Sturmian bounds for HeH₅⁶⁺ as a piece of the triangular lattice

Nuclei 1–6, of charges 1, 2, 1, 1, 1, 1, are fixed in the xy plane at (0,1), (1,0), (2,1), (3,0), (4,1) and (6,1), with x in units of 0.4 and y in units of 0.4√3. An electron in ℝ³, at distances r₁, …, r₆ from them, has H = −½Δ − 1/r₁ − 2/r₂ − 1/r₃ − 1/r₄ − 1/r₅ − 1/r₆ in atomic units. We enclose its ground energy E.

Bounds are rounded outwards (lower ones down, upper ones up), and the ratios Mv/v up for E's lower bound and down for its upper one. Gaps and percentages of −E come from the printed bounds.

The point group is Cs, and no two sites are equivalent. The table gives the distances Rᵢⱼ, the potential of the other charges Zⱼ, and ⟨H⟩ (rounded up) in each nucleus's own 1s orbital. Distances, overlaps and matrices are shown rounded, but used unrounded.
site | to 1 | to 2 | to 3 | to 4 | to 5 | to 6 | Σ Zⱼ/Rᵢⱼ | 1s energy
1 | 0 | 0.8 | 0.8 | 1.39 | 1.6 | 2.4 | 5.51 | −4.46
2 | 0.8 | 0 | 0.8 | 0.8 | 1.39 | 2.12 | 4.94 | −6.53
3 | 0.8 | 0.8 | 0 | 0.8 | 0.8 | 1.6 | 6.88 | −5.03
4 | 1.39 | 0.8 | 0.8 | 0 | 0.8 | 1.39 | 6.44 | −4.91
5 | 1.6 | 1.39 | 0.8 | 0.8 | 0 | 0.8 | 5.82 | −4.67
6 | 2.4 | 2.12 | 1.6 | 1.39 | 0.8 | 0 | 3.96 | −3.77
Site 2 gives E ≤ −6.53, and merging all 7 units of charge gives E ≥ −24.5.

In the inner product of −½Δ + k²/2, k/rᵢ = Σₙ Pᵢₙ/n, where Pᵢₙ projects on the n² Sturmians of shell n about site i (hydrogen orbitals, all with exponent k). So H ≥ −k²/2 exactly when K = Σ ZᵢPᵢₙ/n is at most k (Birman–Schwinger). Past shell N, replacing 1/n by 1/(N+1) raises K and gives a lower bound on E, while replacing it by 0 gives an upper bound. As Σₙ Pᵢₙ = 1, either leaves a finite matrix.

For N = 1, K ≤ 3.5 + ½Σ ZᵢPᵢ₁, and that sum's nonzero eigenvalues are those of Mᵢⱼ = S(Rᵢⱼ)Zⱼ, with the overlap S(R) = (1+kR)e^(−kR). For a positive v, the top one lies between the least and greatest (Mv)ᵢ/vᵢ (Collatz–Wielandt). At k = 4.6, S(0.8) = 0.118, S(1.39) = 0.013, S(1.6) = 0.0053, S(2.12) = 0.00063 and the rest are under 0.0005. Here are M and a v:
M | 1 | 2 | 3 | 4 | 5 | 6 | v | Mv/v
1 | 1 | 0.236 | 0.118 | 0.013 | 0.005 | <0.001 | 1 | 1.609
2 | 0.118 | 2 | 0.118 | 0.118 | 0.013 | 0.001 | 2 | 2.184
3 | 0.118 | 0.236 | 1 | 0.118 | 0.118 | 0.005 | 1 | 1.832
4 | 0.013 | 0.236 | 0.118 | 1 | 0.118 | 0.013 | 1 | 1.734
5 | 0.005 | 0.025 | 0.118 | 0.118 | 1 | 0.118 | 1 | 1.410
6 | <0.001 | 0.001 | 0.005 | 0.013 | 0.118 | 1 | 1 | 1.139
So K ≤ 3.5 + 2.184/2 ≤ 4.6, and E ≥ −10.58.
For the upper bound, K ≥ Σ ZᵢPᵢ₁. At k = 2.7, S(0.8) = 0.364, S(1.39) = 0.112, S(1.6) = 0.071, S(2.12) = 0.022 and S(2.4) = 0.011. Here are M and a v:
M | 1 | 2 | 3 | 4 | 5 | 6 | v | Mv/v
1 | 1 | 0.729 | 0.364 | 0.112 | 0.071 | 0.011 | 3 | 2.738
2 | 0.364 | 2 | 0.364 | 0.364 | 0.112 | 0.022 | 5 | 2.700
3 | 0.364 | 0.729 | 1 | 0.364 | 0.364 | 0.071 | 3 | 3.186
4 | 0.112 | 0.729 | 0.364 | 1 | 0.364 | 0.112 | 3 | 2.934
5 | 0.071 | 0.225 | 0.364 | 0.364 | 1 | 0.364 | 2 | 2.761
6 | 0.011 | 0.044 | 0.071 | 0.112 | 0.364 | 1 | 0 | –
So K reaches 2.700 ≥ 2.7, and E ≤ −3.645.

More shells, with k tuned, give these bounds in interval arithmetic. Only functions invariant under Cs are needed, as the ground state is positive.
N | functions | tail 7/(N+1) | lower | upper | gap/(−E) | time
1 | 6 | 7/2 | −10.4 | −3.8 | 91% | 30 ms
2 | 24 | 7/3 | −7.96 | −5.68 | 32% | 20 ms
3 | 60 | 7/4 | −7.48 | −6.59 | 12% | 20 ms
4 | 120 | 7/5 | −7.34 | −6.94 | 5.5% | 30 ms
6 | 336 | 1 | −7.266 | −7.172 | 1.3% | 80 ms
8 | 720 | 7/9 | −7.250 | −7.212 | 0.53% | 0.3 s
11 | 1716 | 7/12 | −7.243 | −7.227 | 0.22% | 2.5 s
From N = 6 to 11 the gap falls like N^−2.9. The upper bound passes site 2's −6.53 by N = 3. An uncertified Ritz calculation in 303 Gaussians gives −7.237.

A cut only misprices the weight beyond it. Here, uncertified, are the N = 11 trial state's weights ⟨Pᵢₙ⟩ in percent, the Gaussians' ⟨1/rᵢ⟩ = −∂E/∂Zᵢ, and the same derivative of the N = 2 lower bound.
site | n=1 | 2 | 3 | 4 | 5 | 6 | 7 | n>7 | ⟨1/rᵢ⟩ | at N=2
1 | 13.8 | 38.0 | 34.6 | 8.9 | 2.2 | 0.8 | 0.4 | 1.3 | 1.22 | 1.45
2 | 55.0 | 32.7 | 10.0 | 1.5 | 0.4 | 0.1 | 0.1 | 0.2 | 1.95 | 2.70
3 | 35.1 | 44.6 | 15.4 | 2.0 | 1.0 | 0.5 | 0.3 | 1.1 | 1.63 | 1.68
4 | 26.2 | 43.7 | 23.0 | 3.8 | 1.4 | 0.5 | 0.3 | 1.1 | 1.47 | 1.55
5 | 8.8 | 25.1 | 34.7 | 19.4 | 5.5 | 2.4 | 1.1 | 3.0 | 1.02 | 1.18
6 | 0.5 | 3.5 | 13.4 | 26.3 | 26.6 | 13.9 | 5.8 | 10.0 | 0.581 | 1.04
So ⟨−½Δ⟩ ≈ −7.237 + 1.22 + 2×1.95 + 1.63 + 1.47 + 1.02 + 0.581 ≈ 2.6. Cutting only some sites from 8 shells to 2 drops the lower bound from −7.250 to −7.577 for {6} (4.5% of −E), −7.363 for {5} (1.6%), −7.297 for {1} (0.65%), −7.280 for {4} (0.42%), −7.274 for {3} (0.33%) and −7.267 for {2} (0.24%).

Changing the charge of {1}, at N = 8:
charge | E
0.25 | [−6.397, −6.365]
0.5 | [−6.669, −6.635]
0.75 | [−6.953, −6.917]
1 | [−7.250, −7.212]
1.25 | [−7.563, −7.523]
1.5 | [−7.895, −7.852]
E is concave in it, with slope −⟨1/r₁⟩. So the chords from 1 to 0.25 and 1.5 prove 1.0 ≤ ⟨1/r₁⟩ ≤ 1.37.